Two qubits with ZZ coupling, and two modes with bond and transverse coupling

With Pauli matrices X, Y, Z and untruncated oscillators a and b, in units of a's quantum,
H = 1.5(Z₁ + Z₂) + Z₁Z₂ + a†a + b†b + 0.6Z₁Z₂(a + a†) + 0.3X₁(b + b†).
Bound the ground energy E from below, by sums of squares and by constraints on the ground state's moments.

Bounds are rounded outwards (lower ones down, upper ones up). Gaps and percentages come from the printed numbers, unless stated otherwise.

H is real and commutes with Z₂ and Z₁(−1)^(b†b). A Ritz state with up to 8 quanta gives E ≤ −2.3901082, which is S ≈ 0.390 below the uncoupled level at −2.000. Dropping the squares A†A with A = 0.6Z₁Z₂ + a and A†A with A = 0.3X₁ + b leaves −0.45 + 1.5(Z₁ + Z₂) + Z₁Z₂, so E ≥ −2.4500, a gap of 0.15 S.

Any other squares A†A may be dropped too, if what remains acts on the qubits alone. Letting A combine a, a†, b, b† and qubit operators of the same symmetry gives −2.4072, closing 71% of that gap. Further terms in A, the best pair first, with the runners-up in brackets:
iY₁b and iY₁b†: −2.3941, 93% closed (in their place, the pair with iY₁Z₂b would reach about −2.3941 and that with iY₁a −2.3941).
Z₁a and Z₁a†: −2.39073, 99% closed (in their place, the pair with Z₁Z₂a would reach about −2.39073 and that with X₁b −2.39296).
X₁b and X₁b†: −2.39037, 99.6% closed (in their place, the pair with X₁Z₂b would reach about −2.39037 and that with iY₁Z₂b −2.39073).

Pruned and rounded, such a certificate is H = R + Σ Qᵢⱼvᵢ†vⱼ, with Q positive semidefinite and given by its lower triangle:
v = (1, Z₂, Z₁Z₂, a, a†, Z₁a, Z₁a†, X₁b, iY₁b, iY₁b†),
Q = [0.202; 0.136, 0.247; −0.034, 0.168, 0.602; 0.016, 0.056, 0.398, 0.546; −0.016, 0.058, 0.16, 0.074, 0.049; 0.027, −0.011, −0.275, −0.048, −0.073, 0.354; −0.027, 0.053, 0.161, 0.073, 0.048, −0.074, 0.051; 0.3, 0.151, −0.04, 0.03, −0.027, 0.003, −0.052, 0.744; 0.002, −0.001, −0.05, −0.031, −0.014, −0.001, −0.006, 0, 0.236; 0.002, −0.041, −0.101, −0.066, −0.028, 0.033, −0.029, 0, 0, 0.02].
Expanding reproduces H's terms with oscillators, for example:
X₁b: 0.3
Z₁Z₂a: −0.011 + 0.053 + 0.398 + 0.16 = 0.6
a†a: 0.546 + 0.049 + 0.354 + 0.051 = 1
b†b: 0.744 + 0.236 + 0.02 = 1
a: 0.016 − 0.016 = 0
Z₁a: 0.027 − 0.027 = 0
Z₂a: 0.056 + 0.058 − 0.275 + 0.161 = 0
iY₁b: 0.002 − 0.002 = 0
X₁Z₂b: 0.151 − 0.05 − 0.101 = 0
iY₁Z₂b: −0.001 + 0.041 − 0.04 = 0
What remains is R = −1.171 + 1.068Z₁ + 1.228Z₂ + 1.068Z₁Z₂, whose lowest eigenvalue gives E ≥ −2.399. This short version closes 85% of the first gap.

Allowing every A that is linear in the oscillators is the same as minimizing ⟨H⟩ over moments of degree 2 with all ⟨A†A⟩ ≥ 0, and gives −2.39037. An eigenstate also has ⟨[H, O]⟩ = 0, which that optimum violates. Of the most violated cases, these four gain most, with shares from unrounded bounds:
[H, Z₁Z₂a] = −0.6 − Z₁Z₂a − 0.6i(Y₁Z₂ab + Y₁Z₂b†a) has the mean 0.0019. Imposed alone, it closes 1.2% of what is left.
[H, Z₁a] = −0.6Z₂ − Z₁a − 0.6i(Y₁ab + Y₁b†a) has the mean −0.0019. Imposed alone, it closes 1.2% of what is left.
[H, iY₁Z₂b] = −0.3Z₁Z₂ + 2X₁b + 3X₁Z₂b − iY₁Z₂b + 1.2(X₁ab + X₁a†b) − 0.6(Z₁Z₂b² + Z₁Z₂b†b) has the mean −3.8e-4. Imposed alone, it closes under 1% of what is left.
[H, iY₁b] = −0.3Z₁ + 3X₁b − iY₁b + 2X₁Z₂b − 0.6(Z₁b² + Z₁b†b) + 1.2(X₁Z₂ab + X₁Z₂a†b) has the mean 3.8e-4. Imposed alone, it closes under 1% of what is left.
A ground state has ⟨O†[H, O]⟩ ≥ 0 as well, since O cannot lower its energy. The cases that limit the fourth moments are
O = a²: ⟨1.2Z₁Z₂a†²a + 2a†²a²⟩ ≤ 0.
O = ab: ⟨0.3X₁a†b†a + 0.6Z₁Z₂a†b†b + 2a†b†ab⟩ ≤ 0.
O = b²: ⟨0.6X₁b†²b + 2b†²b²⟩ ≤ 0.

In the table O runs over the products whose commutator fits the degree, and ⟨Oᵢ†[H, Oⱼ]⟩ is a positive matrix.
constraints | moments | lower bound | gap/S | time
degree 2: squares | 35 | −2.39037 | 6.7e-4 | 20 ms
and [H, O] | 35 | −2.39034 | 5.9e-4 | 20 ms
and O†[H, O] | 35 | −2.39034 | 5.9e-4 | 50 ms
degree 4: squares alone | 151 | −2.39037 | 6.7e-4 | 0.1 s
and O†[H, O] for O = a², ab, b² | 151 | −2.3901161 | 2.0e-5 | 0.1 s
and [H, O] | 151 | −2.3901130 | 1.2e-5 | 0.1 s
and O†[H, O] | 151 | −2.3901097* | 3.8e-6 | 0.3 s
*Proved, but the solver was too inaccurate to tell whether these constraints give more.
Squares of degree 4 alone gain nothing, as their quartic terms cannot cancel. The solver's residuals are bounded with the ground state's ‖aᵏψ‖ ≤ 0.6ᵏ and ‖bᵏψ‖ ≤ 0.3ᵏ, which follow from taking those powers for O. Maximizing ⟨H⟩ under the last row's constraints gives E ≤ −2.3901067 with no trial state.

With ⟨H⟩ held below the Ritz bound, the sixth row encloses these moments of the equal mixture of ground states:
moment | first row's optimum (uncertified) | proved
⟨Z₁⟩ | −0.977 | [−0.9777, −0.9776]
⟨Z₂⟩ | −1.000 | [−1.0000, −0.9999]
⟨Z₁Z₂⟩ | 0.977 | [0.9776, 0.9777]
⟨X₁b⟩ | −0.104 | [−0.1029, −0.1028]
⟨Z₁Z₂a⟩ | −0.581 | [−0.5810, −0.5809]
⟨a²⟩ | 0.349 | [0.3485, 0.3486]
⟨a†a⟩ | 0.345 | [0.3454, 0.3455]
⟨b†b⟩ | 0.012 | [0.0121, 0.0122]